Temple and Schur bounds for Fe₃ as a sulfide-bridged linear trimer

All 3 sites are Fe²⁺ (s = 2). H = Σ J Sᵢ·Sⱼ over 3 bonds (model values, cm⁻¹):
J = 150 on 2–3
J = 100 on 1–2
J = 45 on 1–3
Bound E(S), the lowest energy of total spin S, and find the ground state's spin.

Bounds are rounded outwards (lower ones down, upper ones up), and the squared elements w and the terms of Schur's sum are rounded up. Errors and differences come from the printed numbers.

With S(…) summing spins, H is H₀ = 45 S₁·S₃ + 100 S(1,3)·S₂ plus V = 50 S₂·S₃. If S(1,3) has spin a, H₀ has Kambe's levels ε = −27.5 a(a+1) + 50 S(S+1) − 570. Also 50 S₂·S₃ ≥ −50×2×(2 + 1) = −300.

By Weyl, a sector's nth level is at least its nth ε − 300; ρ is this bound for n = 2. Its first Kambe state has ⟨H⟩ = η ≥ E, where each bond of V adds J × projection factors × the dot product of the groups it joins. V's squared elements w to other states follow from 6j symbols, and only nonzero ones are listed. Temple gives E ≥ η − Σw/(ρ − η) if η < ρ. The Schur complement gives E ≥ L if L < ρ and Σ w/(ε − 300 − L) ≤ η − L.

S = 2, 5 multiplets: a = 4 at ε = −820, 3 at −600, 2 at −435, 1 at −325, …
  η = −820 + 50×(1/2)×(−10) = −1070, and ρ = −900.
  To a = 3 at −600: w = 50²×9/7 < 3215
  Temple: E ≥ −1070 − 3215/170 ≥ −1089.0.
  Schur: L = −1087.2 works, as 3215/187.2 ≤ 17.18 ≤ 17.2.

S = 1, 3 multiplets: a = 3 at ε = −800, 2 at −635, 1 at −525.
  η = −800 + 50×(1/2)×(−8) = −1000, and ρ = −935.
  To a = 2 at −635: w = 50²×8/5 = 4000
  Temple: E ≥ −1000 − 4000/65 ≥ −1061.6.
  Schur: L = −1038.7 works, as 4000/103.7 ≤ 38.58 ≤ 38.7.

S = 0, 1 multiplet: a = 2 at ε = −735.
  η = −735 + 50×(1/2)×(−6) = −885, which is E.

Diagonalization certifies −1080.3218 ≤ E(2) ≤ −1080.3217. Errors from that upper end, relative to η − E ≈ −1070 + 1080.3217 = 10.3217, with Schur and Ritz keeping the lowest Kambe states exactly:
  Weyl: ≥ −1120 (384%)
  Temple: ≥ −1089.0 (84%)
  1 state: ≥ −1087.2 (67%), ≤ −1070 (100%)
  2 states: ≥ −1080.69 (3.6%), ≤ −1079.74 (5.6%)
  3 states: ≥ −1080.338 (0.16%), ≤ −1080.293 (0.28%)
  4 states: ≥ −1080.3228 (0.011%), ≤ −1080.3202 (0.015%)
Second-order perturbation theory, −1070 − 3215/220 ≈ −1084.6, is too low by 41% of η − E.

For other spins Weyl gives E(3) ≥ −820 from a = 4, E(4) ≥ −420 from a = 4, E(5) ≥ 80 from a = 4, and no less for the rest. So S = 2 is lowest, by between −1038.7 + 1080.3217 = 41.6217 and −1000 + 1080.3218 = 80.3218 cm⁻¹.